54 particles with the Riesz repulsion 1/r⁶ in a periodic 2D cell

54 identical classical particles lie in a periodic cell of area 54, which is a 60° rhombus. They and their images interact by v(r) = 1/r⁶. Enclose e₀, the least value of the energy per particle e.

Bounds, including those on the frustration, are rounded outwards (lower ones down, upper ones up). Gaps come from the printed bounds.

The edges are 7.896, 7.896, and the wave exp(2πik·x) with indices (n₁ n₂) has k² = q/46.765, where q = n₁² + n₂² − n₁n₂. Take Ewald's split v = s + w with s = ∫ exp(−τr²) τ² dτ/Γ(3) over τ > π, and let a hat denote the Fourier transform. Then e = b + ½ Σ s(r) + ½ Σ m ŵ(k). The first sum is over a particle's partners and images, averaged over particles, and the second over k ≠ 0, with m = |Σ exp(2πik·x)|²/2916. The constant is b = [ŵ(0) − w(0)]/2 = 1.29193. Both sums are nonnegative, so e₀ ≥ 1.291.

A Bravais lattice fits if its reciprocal basis has integer indices with determinant ±54. The best found are:
basis | q | first three r (partners) | ½ Σ s | ½ Σ m ŵ | e, at most
(5 −3) (8 6) | 49, 52 | 1.024 (2), 1.054 (2), 1.161 (2) | 0.6327 | 0.2081 | 2.1328
(1 7) (8 2) | 43, 52 | 0.959 (2), 1.054 (2), 1.316 (2) | 0.831 | 0.245 | 2.368
(7 2) (1 8) | 39, 57 | 0.913 (2), 1.104 (2), 1.34 (2) | 1.0470 | 0.2784 | 2.618
(7 4) (3 −6) | 37, 63 | 0.889 (2), 1.161 (2), 1.275 (2) | 1.218 | 0.302 | 2.812
None of 304 numerical descents beats the first.

Following Delsarte and Yudin, move a function g(x) = Σ g_k cos(2πk·x)/54 from the first sum to the second. Both stay nonnegative if g lies below s summed over images and g_k ≥ −ŵ(k), and the bound rises by [g₀ − g(0)]/2. Linear programs find g, and Taylor bounds on boxes prove the inequality. Gaps are relative to the 0.841 between b and the upper bound. Unused waves have g_k = 0, so their ½ Σ m ŵ is dropped, which is listed for the best trial on the same scale. The relaxed (dual) optimum can give an unused wave an impossible m ≤ −0.002, and the first with k² < 5.5 is named.
q up to | waves | lower bound | gap | dropped | violated | seconds
13 | 54 | 1.364 | 91% | 25% | m(4 4) = −0.37 | 0.1
31 | 120 | 1.766 | 44% | 25% | m(6 6) = −0.27 | 0.1
52 | 198 | 1.891 | 29% | 3.9% | m(9 6) = −0.042 | 0.3
103 | 378 | 2.0672 | 7.8% | under 0.1% | m(12 7) = −0.16 | 0.2
157 | 582 | 2.0768 | 6.7% | under 0.1% | m(14 11) = −0.015 | 0.6
229 | 846 | 2.0771 | 6.6% | under 0.1% | m(17 13) = −0.0022 | 0.5
So 2.0771 ≤ e₀ ≤ 2.1328.

Some waves of the best certificate, with m averaged over those related by symmetry (uncertified; 0 means zero within the solvers' tolerance):
indices | number | q | k | ŵ | ŵ + g_k | m, relaxed | m, trial
(1 1) | 6 | 1 | 0.146 | 6.84 | 11.3 | 0 | 0
(2 1) | 6 | 3 | 0.253 | 5.44 | 9.27 | 0 | 0
(2 2) | 6 | 4 | 0.292 | 4.89 | 8.41 | 0 | 0
(6 4) | 12 | 28 | 0.774 | 0.542 | 0.706 | 0 | 0
(6 5) | 12 | 31 | 0.814 | 0.422 | 0.472 | 0 | 0
(6 6) | 6 | 36 | 0.877 | 0.279 | 0.221 | 0 | 0
(7 4) | 12 | 37 | 0.889 | 0.257 | 0.201 | 0 | 0
(7 5) | 12 | 39 | 0.913 | 0.218 | 0.139 | 0 | 0
(7 6) | 12 | 43 | 0.959 | 0.158 | 0.057 | 0 | 0
(8 4) | 6 | 48 | 1.013 | 0.106 | 0.013 | 0 | 0
(7 7) | 6 | 49 | 1.024 | 0.0980 | 0.0046 | 0 | 0
(8 5) | 12 | 49 | 1.024 | 0.0980 | 0.0087 | 0 | 0.17
(8 6) | 12 | 52 | 1.054 | 0.0773 | 0 | 0.30 | 0.17
(8 7) | 12 | 57 | 1.104 | 0.0522 | 0 | 0.17 | 0
(9 5) | 12 | 61 | 1.142 | 0.0382 | 0 | 0.033 | 0
(9 6) | 12 | 63 | 1.161 | 0.0327 | 0.0059 | 0 | 0.17
(8 8) | 6 | 64 | 1.170 | 0.0303 | 0.016 | 0 | 0
(9 7) | 12 | 67 | 1.197 | 0.0240 | 0.017 | 0 | 0
(9 8) | 12 | 73 | 1.249 | 0.0152 | 0.035 | 0 | 0
(10 5) | 6 | 75 | 1.266 | 0.0130 | 0.022 | 0 | 0
Over all waves, and from unrounded values, the trial's ½ Σ (ŵ + g_k) m is 35% of the gap, with 16% from (8 5), and its pairs' s − g is the rest.

The infinite triangular crystal has e = 2.07063. This cell provably frustrates it, by between 0.0064 and 0.063 per particle.